The order of the low levels of LiH₃⁴⁺ (line with spacings R, 3R/2 and R, R = 1.5 bohr)

Two electrons move in the continuum around fixed nuclei: Li, H(1), H(2) and H(3) lie on a line in that order, with spacings R, 3R/2 and R, where R = 1.5. In atomic units Ĥ = h₁ + h₂ + 1/r₁₂, with h = −∇²/2 − 3/r_Li − 1/r_H(1) − 1/r_H(2) − 1/r_H(3). Energies omit the nuclear repulsion, 1/1.5 + 3/1.5 + 1/2.25 + 1/3.75 + 3/3.75 + 3/5.25 ≈ 4.749. The point group is C∞v, of whose rotations about the z axis only multiples of 45° are used to sort the states. Levels are numbered 1¹Σ⁺, 2¹Σ⁺, … in each sector. How much of their order can be proved?

Bounds are rounded outwards (lower ones down, upper ones up). Gaps come from the printed numbers.

The states of h below −0.79 are counted by the eigenvalues above 1 of its Birman–Schwinger kernel. Expanding that in 2024 Sturmians, with a bound on the rest, shows that eigenvalue number 32 is at most 0.976, so there are only 31: 11×σ + 6×π + 3×δ + φ. Gaussian orbitals |i⟩ approximate those, and 2×π + 5×σ more allow for correlation. Bounds on their residuals prove h ≥ Σ eᵢ|i⟩⟨i| − 0.79(1 − P), where P projects on all 40. These are the main ones used below, with their radius about the centre of charge, their mean inverse distance from each kind of centre (which shows where they sit) and their e:

orbital | √⟨r²⟩ | ⟨1/r_Li⟩ | ⟨1/r_H(1)⟩ | ⟨1/r_H(2)⟩ | ⟨1/r_H(3)⟩ | e
1σ | 1.81 | 2.99 | 0.69 | 0.27 | 0.19 | −5.641
2σ | 1.27 | 0.77 | 1.34 | 0.45 | 0.27 | −2.857
3σ | 2.55 | 0.32 | 0.47 | 1.12 | 0.76 | −2.307
1π | 2.13 | 0.79 | 0.61 | 0.29 | 0.20 | −2.144
4σ | 2.9 | 0.80 | 0.43 | 0.23 | 0.18 | −1.909
5σ | 2.9 | 0.41 | 0.48 | 0.58 | 0.80 | −1.681
2π | 2.6 | 0.41 | 0.47 | 0.45 | 0.32 | −1.545

Without repulsion a configuration has its bare energy, the sum of its e. A state with an electron outside P is only known to lie above −5.641 − 0.79 = −6.431, a ceiling on every bound from these orbitals. Bazley's projection restores part of the repulsion: by Cauchy–Schwarz, 1/r₁₂ is at least the operator that is (Q r₁₂ Q)⁻¹ on a set Q of configurations and 0 elsewhere, so that replacement lowers every level. Here Q holds all 1600 products, and the true Ĥ in the same space gives upper bounds (51 s). Each gap is relative to the level's distance below the one-electron ion at −5.634.

level | leading configuration (uncertified) | its bare energy | lower | upper | gap
1¹Σ⁺ | (1σ)² 96% | −5.641 − 5.641 = −11.282 | −9.714 | −9.551 | 4.2%
1³Σ⁺ | 1σ 2σ 85% | −5.641 − 2.857 = −8.498 | −7.923 | −7.908 | 0.66%
2¹Σ⁺ | 1σ 2σ 68% | −5.641 − 2.857 = −8.498 | −7.874 | −7.849 | 1.1%
2³Σ⁺ | 1σ 3σ 83% | −5.641 − 2.307 = −7.948 | −7.632 | −7.619 | 0.65%
3¹Σ⁺ | 1σ 3σ 65% | −5.641 − 2.307 = −7.948 | −7.596 | −7.567 | 1.5%
1³Π | 1σ 1π 89% | −5.641 − 2.144 = −7.785 | −7.158 | −7.137 | 1.4%
1¹Π | 1σ 1π 80% | −5.641 − 2.144 = −7.785 | −7.122 | −7.092 | 2.1%
3³Σ⁺ | 1σ 5σ 78% | −5.641 − 1.681 = −7.322 | −7.004 | −6.988 | 1.2%
4¹Σ⁺ | 1σ 5σ 70% | −5.641 − 1.681 = −7.322 | −6.983 | −6.960 | 1.7%
4³Σ⁺ | 1σ 4σ 84% | −5.641 − 1.909 = −7.550 | −6.970 | −6.950 | 1.5%
5¹Σ⁺ | 1σ 4σ 70% | −5.641 − 1.909 = −7.550 | −6.918 | −6.877 | 3.3%
2³Π | 1σ 2π 78% | −5.641 − 1.545 = −7.186 | −6.833 | −6.817 | 1.4%
2¹Π | 1σ 2π 68% | −5.641 − 1.545 = −7.186 | −6.819 | −6.796 | 2.0%

The same calculation puts every other level at −6.694 or above, so exactly 5·1 + 2·2 + 4·3 + 2·6 = 33 states lie lower, counting each level's spin and spatial degeneracy. The proved order is 1¹Σ⁺ < 1³Σ⁺ < 2¹Σ⁺ < 2³Σ⁺ < 3¹Σ⁺ < 1³Π < 1¹Π < 3³Σ⁺ < {4¹Σ⁺, 4³Σ⁺} < 5¹Σ⁺ < {2³Π, 2¹Π}, with overlapping enclosures in braces. Repulsion puts 4¹Σ⁺ below 5¹Σ⁺, although 1σ 5σ starts 0.228 above 1σ 4σ.

Separate Temple–Lehmann bounds with correlated Gaussians narrow 1¹Σ⁺ to [−9.5634756, −9.5634423], 1³Σ⁺ to [−7.910476, −7.909944], 2¹Σ⁺ to [−7.85222, −7.85199], 3¹Σ⁺ to [−7.57198, −7.57147] and 1³Π to [−7.141366, −7.140517].

Where one configuration makes up at least half of both a triplet and a singlet of the same symmetry, the best of these enclosures test Hund's rule. The means are those of the pure configuration in each spin:

configuration | levels | ⟨r₁₂⟩ | ⟨1/r₁₂⟩ | singlet − triplet | lower level
1σ 2σ | 1³Σ⁺, 2¹Σ⁺ | 1.83, 1.75 | 0.645, 0.773 | [0.057724, 0.058486] | triplet
1σ 3σ | 2³Σ⁺, 3¹Σ⁺ | 3.92, 3.90 | 0.303, 0.324 | [0.04702, 0.06053] | triplet
1σ 1π | 1³Π, 1¹Π | 1.70, 1.60 | 0.709, 0.823 | [0.018517, 0.049366] | triplet
1σ 5σ | 3³Σ⁺, 4¹Σ⁺ | 3.85, 3.83 | 0.363, 0.408 | [0.005, 0.044] | triplet
1σ 4σ | 4³Σ⁺, 5¹Σ⁺ | 1.90, 1.85 | 0.635, 0.766 | [0.032, 0.093] | triplet
1σ 2π | 2³Π, 2¹Π | 3.18, 3.16 | 0.391, 0.414 | [−0.002, 0.037] | undecided